Diffusion coefficient of a generalized exclusion process with up to 2 particles a site

Each site of an infinite chain holds 0 to 2 particles. Strings of adjacent sites change at these rates:
10 ⇌ 01: 1 both ways
11 ⇌ 02: 3 both ways
20 ⇌ 11: 3 both ways
21 ⇌ 12: 1 both ways
In equilibrium the sites are independent, and 0, 1, 2 have probabilities 9/13, 3/13, 1/13. Particles are conserved, so there is no gap: if nothing else is conserved, hydrodynamics predicts that a wave of small wave number k relaxes at the rate Dk². Bound the Green–Kubo coefficient D.

Bounds are rounded outwards (lower ones down, upper ones up). Percentages come from the printed bounds, and the one after “at least” is rounded down.

The density is 5/13, and the particle number's variance per site is χ = 66/169. By the Varadhan–Spohn formula, Dχ is the infimum of ΣPc(d + δG)². The sum is over the forward moves, of probability P, rate c and particle displacement d, and δG is the change in any weighted count G of local patterns. G = 0 gives Dχ ≤ (27/169) + (9/169)(3) + (9/169)(3) + (3/169) = 84/169, so D ≤ 14/11.

Upper bounds. Let N count a pattern, with * for any site. Scaling one count optimally removes b²/A, where b = ΣPc·d·δG and A = ΣPc·δG². For G = N(12) − N(21), the flux Pc, in units of 1/28561, splits by (d, δG) as (1, −1): 2592, (1, 0): 9984, (1, 1): 1350, (1, 2): 270. The distinct gains from a pattern of up to 3 sites that contains no 0, alone or less its mirror image:
G | b | A | D ≤
N(12) | −27/2197 | 0.08098 | 1.268
N(112) | −81/28561 | 0.04334 | 1.273
N(122) | −27/28561 | 0.007169 | 1.273
N(12) − N(21) | −54/2197 | 0.1758 | 1.264
N(112) − N(211) | −162/28561 | 0.08092 | 1.272
N(122) − N(221) | −54/28561 | 0.01326 | 1.273
Together, N(12) − N(21), N(112) − N(211) and N(1*2) − N(2*1) have A = [[0.17583,0.063265,108/28561], [0.063265,0.080919,0.074173], [108/28561,0.074173,0.24201]] and b = (−54/2197, −162/28561, 0). The weights −A⁻¹b = (0.169, −0.0831, 0.0228) remove b·A⁻¹b, and give D ≤ 1.264.

Lower bounds. Take other reversible rates a, of either sign, on the same moves, such that forward minus backward rates in a window equal h(window less its last site) − h(window less its first). Then ΣPa·δG = 0 for every G, and Cauchy–Schwarz gives Dχ ≥ (ΣPad)²/Σ(Pa²/c).
With each rule padded to 2 sites, take a = 2 for 10→01, 5 for 11→02, 5 for 20→11, 3 for 21→12. Then h = 2[1] + 5[2], where brackets test a pattern. So Dχ ≥ (153/169)²/(285/169), and D ≥ 1.244.
With each rule padded to 4 sites, take a = 2 for 0100→0010, 2 for 0101→0011, 2 for 0102→0012, 2 for 1100→1010, 2 for 1101→1011, 2 for 1102→1012, 2 for 2100→2010, 2 for 2101→2011, 2 for 2102→2012, 6 for 0110→0020, 5 for 0111→0021, 5 for 0112→0022, 6 for 1110→1020, 5 for 1111→1021, 5 for 1112→1022, 6 for 2110→2020, 5 for 2111→2021, 5 for 2112→2022, 6 for 0200→0110, 6 for 0201→0111, 6 for 0202→0112, 5 for 1200→1110, 5 for 1201→1111, 5 for 1202→1112, 5 for 2200→2110, 5 for 2201→2111, 5 for 2202→2112, 3 for 0210→0120, 2 for 0211→0121, 3 for 0212→0122, 2 for 1210→1120, 1 for 1211→1121, 2 for 1212→1122, 3 for 2210→2120, 2 for 2211→2121, 3 for 2212→2122. Then h = 2[*1*] + 6[*2*] − [*21] − [*22] + [111] + [112] − [12*] + [122] + [211] − [22*] + [221] + [222]. So Dχ ≥ (2133/2197)²/(1.918), and D ≥ 1.258.

Optimizing over all patterns, or all such rates, within a window:
sites | independent choices of a | D ≥ | D ≤ | seconds
2 | 2 | 1.244 | 1.26393 | <0.01
3 | 2 | 1.244 | 1.26328 | 0.01
4 | 8 | 1.2617 | 1.26317 | 0.09
5 | 16 | 1.2620 | 1.26315 | 1
6 | 54 | 1.26297 | – | 0.7

So 1.26297 ≤ D ≤ 1.26315, a width of 0.014% of the upper bound. The uncorrelated estimate G = 0 is too high by at least 0.75%. With the same rates at other densities (a on 5 sites, G on 4):
density | bound from G = 0 | D ≥ | D ≤
29/757 | 1.065 | 1.064 | 1.065
11/91 | 1.153 | 1.150 | 1.151
1 | 1.334 | 1.313 | 1.318
21/13 | 1.273 | 1.262 | 1.264